Moment hierarchy for the spin-1/2 Heisenberg model on the Union Jack lattice, J = (1, 0.4)

Spins 1/2 sit on the infinite Union Jack lattice (the dual of the tiling 4.8²). Its 2D cell has two sites (A, B), and A(1,0) is A shifted by (1,0) cells. Each cell's six bonds form two symmetry classes:
class 1, J₁ = 1: A–A(1,0), A–A(0,1) (making a connected net)
class 2, J₂ = 0.4: A–B, A–B(1,0), A–B(0,−1), A–B(1,−1) (making a connected net)
H = Σ J Sᵢ·Sⱼ counts each bond once, with ħ = 1. Bound the ground-state energy per site, e.

Bounds and proved ranges are rounded outwards (lower ends down, upper ends up), and a tiny safety margin can shift even round values. Gaps and percentages come from the printed numbers.

Let c₁, c₂ be the means of ⟨S·S⟩ over each class. Then e = c₁ + 0.8 c₂. Squares give a first bound. Their four-spin terms cancel by S×S = iS, and an unbonded pair is given its extreme S·S.
Let S be A's spin, and L₁ the sum over A(1,0), A(−1,0), A(0,1), A(0,−1) and L₂ the sum over B, B(1,0), B(0,−1), B(1,−1). For U = −3.41 S − 0.5 L₁ − 0.28 L₂ + iS×(L₁ + 0.56 L₂) and V = 1.71 + S·(L₁ + 0.56 L₂),
  0 ≤ U†·U + V² = 11.645175 + 11.65 S·L₁ + 7.0168 S·L₂ + L₁² + 1.12 L₁·L₂ + 0.3136 L₂².
On average S·L₁ = 4c₁, S·L₂ = 4c₂, L₁² ≤ 6, L₁·L₂ ≤ 2 + 8c₂ and L₂² ≤ 6, so 46.6 c₁ + 37.0272 c₂ ≥ −21.766775.
Multiplying by 0.02146 gives e ≥ −0.46712 + R, with the remainder R = −0.00004 c₁ + 0.0054 c₂ (rounded away from zero). Since c₁ ≤ 1/4 and c₂ ≥ −3/4, R ≥ −0.00406. So e ≥ −0.4712.

Any state bounds e from above. These repeat a unit along the given cell vectors, perhaps with commuting or disjoint gates on top, so that interval arithmetic can evaluate them on the infinite lattice.
optimized unit | repeated by | e ≤
four unentangled spins | (1,1) (1,−1) | −0.27 + 10⁻⁶
four spins with 12 commuting gates exp(−iθSᶻSᶻ), one a bond, in local axes | (1,1) (1,−1) | −0.3422
one 16-site cluster | (2,−2) (1,3) | −0.3253
one 16-site cluster joined by two 4-site gates | (2,2) (2,−2) | −0.3502

The matrix ⟨P†Q⟩ over any list of operators is positive semidefinite in every state. A ground state averaged over symmetries keeps its energy, so entries can be equated under translations and 8 point operations, and many vanish or coincide by spin symmetries and time reversal. Optimizing over the remaining entries, or moments, is a semidefinite program, whose dual certificate is verified in interval arithmetic. Lists are centred on A and B, with 1 included, and reach is the sum of an operator's sites' distances from the centre, in bonds. For example, with A, A(1,0), B as sites 0 to 2, the matrix's real part, summed over components, includes
P \ Q | S₀ | S₁ | S₂ | iS₀×S₁ | iS₀×S₂
S₀ | 3/4 | c₁ | c₂ | −c₁ | −c₂
S₁ | c₁ | 3/4 | ⟨S₁·S₂⟩ | c₁ | 0
S₂ | c₂ | ⟨S₁·S₂⟩ | 3/4 | 0 | c₂
iS₀×S₁ | −c₁ | c₁ | 0 | 3/8 − (1/2)c₁ | (1/2)⟨S₁·S₂⟩
iS₀×S₂ | −c₂ | 0 | c₂ | (1/2)⟨S₁·S₂⟩ | 3/8 − (1/2)c₂

rung | operators added (how many at each centre) | moments | e ≥ | relative gap to −0.3502 | uncertified c₁, c₂ | seconds
1 | Sᵢ to reach 1 (9+5) | 7 | −0.8101 | 131% | −0.69, −0.15 | <0.1
2 | Sᵢ to reach 3 (49+45) | 41 | −0.8101 | 131% | −0.69, −0.15 | <0.1
3 | Sᵢ·Sⱼ on bonds to reach 5 (96+84) | 185 | −0.5486 | 57% | −0.46, −0.10 | 0.3
4 | Sᵢ×Sⱼ on bonds to reach 5 (96+84) | 470 | −0.4043 | 15% | −0.32, −0.11 | 1
5 | rank-2 SᵢSⱼ on bonds to reach 5 (96+84) | 470 | −0.4043 | 15% | −0.32, −0.11 | 2
6 | products of spins two steps apart to reach 2 (108+54) | 1205 | −0.3848 | 9.9% | −0.32, −0.09 | 4
7 | three-spin products to reach 2 (112+24) | 1353 | −0.3816 | 9.0% | −0.32, −0.08 | 6
8 | Sᵢ·Sⱼ on bonds to reach 10 (320+312); Sᵢ×Sⱼ on bonds to reach 6 (120+112); rank-2 SᵢSⱼ on bonds to reach 8 (208+200); three-spin products to reach 4 (416+264) | 6929 | −0.3780 | 7.9% | −0.32, −0.08 | 200
Rank 2 is the symmetric traceless part of the tensor product, and pairs two steps apart get all three products. Three-spin products live on connected triples, as Sᵢ(Sⱼ·Sₖ) and Sᵢ·(Sⱼ×Sₖ). The levels of a four-arm star require 4c₁ ≥ −1.5, but rungs 1, 2 and 3 have −2.76, −2.76 and −1.84. Rung 4 has −1.28.

Starting from rung 7's −0.3816, each group of operators is either dropped or extended by one shell, and the extensions' gains were used to choose rung 8:
operators | e ≥ if dropped | next reach (how many) | moments | e ≥ if extended
Sᵢ | −0.3911 | 4 (81+77) | 1706 | −0.3809
Sᵢ·Sⱼ on bonds | −0.3821 | 6 (120+112) | 1458 | −0.3816
Sᵢ×Sⱼ on bonds | −0.3897 | 6 (120+112) | 1562 | −0.3815
rank-2 SᵢSⱼ on bonds | −0.3816 | 6 (120+112) | 1667 | −0.3816
products of spins two steps apart | −0.3852 | 3 (228+150) | 1930 | −0.3809
three-spin products | −0.3848 | 3 (240+120) | 1884 | −0.3796
Dropping Sᵢ costs most, 0.0095 or 30% of that rung's gap. Of the extensions that were run, that of three-spin products gains most, 0.002 or 6.4% of that rung's gap. Adding Sᵢ·Sⱼ on bonds gained 0.2615 at first, but only 0.0005 of that is lost by dropping them now.

Rung 8 raises the −0.4712 worked out above to −0.3780, with a separate certificate that isn't printed. So −0.3780 ≤ e ≤ −0.3502, which is 0.0802 to 0.1080 below the unentangled state's −0.27. Diagonalizing 20 sites with periods (3,−1) (1,3) gives an uncertified −0.3782, which the lower bound rules out for the infinite lattice. Minimizing and maximizing a mean under rung 7 and e ≤ −0.3502 bounds it too.
symmetry-averaged mean | rung 8, uncertified | best trial state | proved range
c₁ | −0.315 | −0.306 | −0.351 to −0.213
c₂ | −0.079 | −0.055 | −0.171 to 0.001
S·S on A–A(1,1) (2 steps) | 0.206 | not run | 0.086 to 0.247
S·S on A–B(−1,0) (2 steps) | −0.021 | not run | −0.116 to 0.111
S·S on A–B(−1,1) (3 steps) | −0.055 | not run | −0.284 to 0.222
S·S on A–A(2,1) (3 steps) | −0.176 | not run | −0.289 to 0.051
S·S on A–A(2,2) (4 steps) | 0.188 | not run | not run

At other values of J₂, rung 7 and a state with commuting gates, its repeating unit and angles chosen afresh for each row, give these bounds, beside the rung's uncertified means:
J₂ | e ≥ | e ≤ | relative gap | c₁ | c₂ | S·S on A–A(1,1)
−0.2 | −0.3573 | −0.3242 | 10% | −0.34 | 0.03 | 0.21
0 | −0.3508 | −0.3197 | 9.7% | −0.35 | 0.00 | 0.21
0.2 | −0.3581 | −0.3249 | 10% | −0.34 | −0.04 | 0.21
0.6 | −0.4239 | −0.3748 | 13% | −0.27 | −0.13 | 0.20
0.8 | −0.4884 | −0.4255 | 15% | −0.18 | −0.19 | 0.18
1.2 | −0.6835 | −0.5867 | 16% | −0.003 | −0.28 | 0.15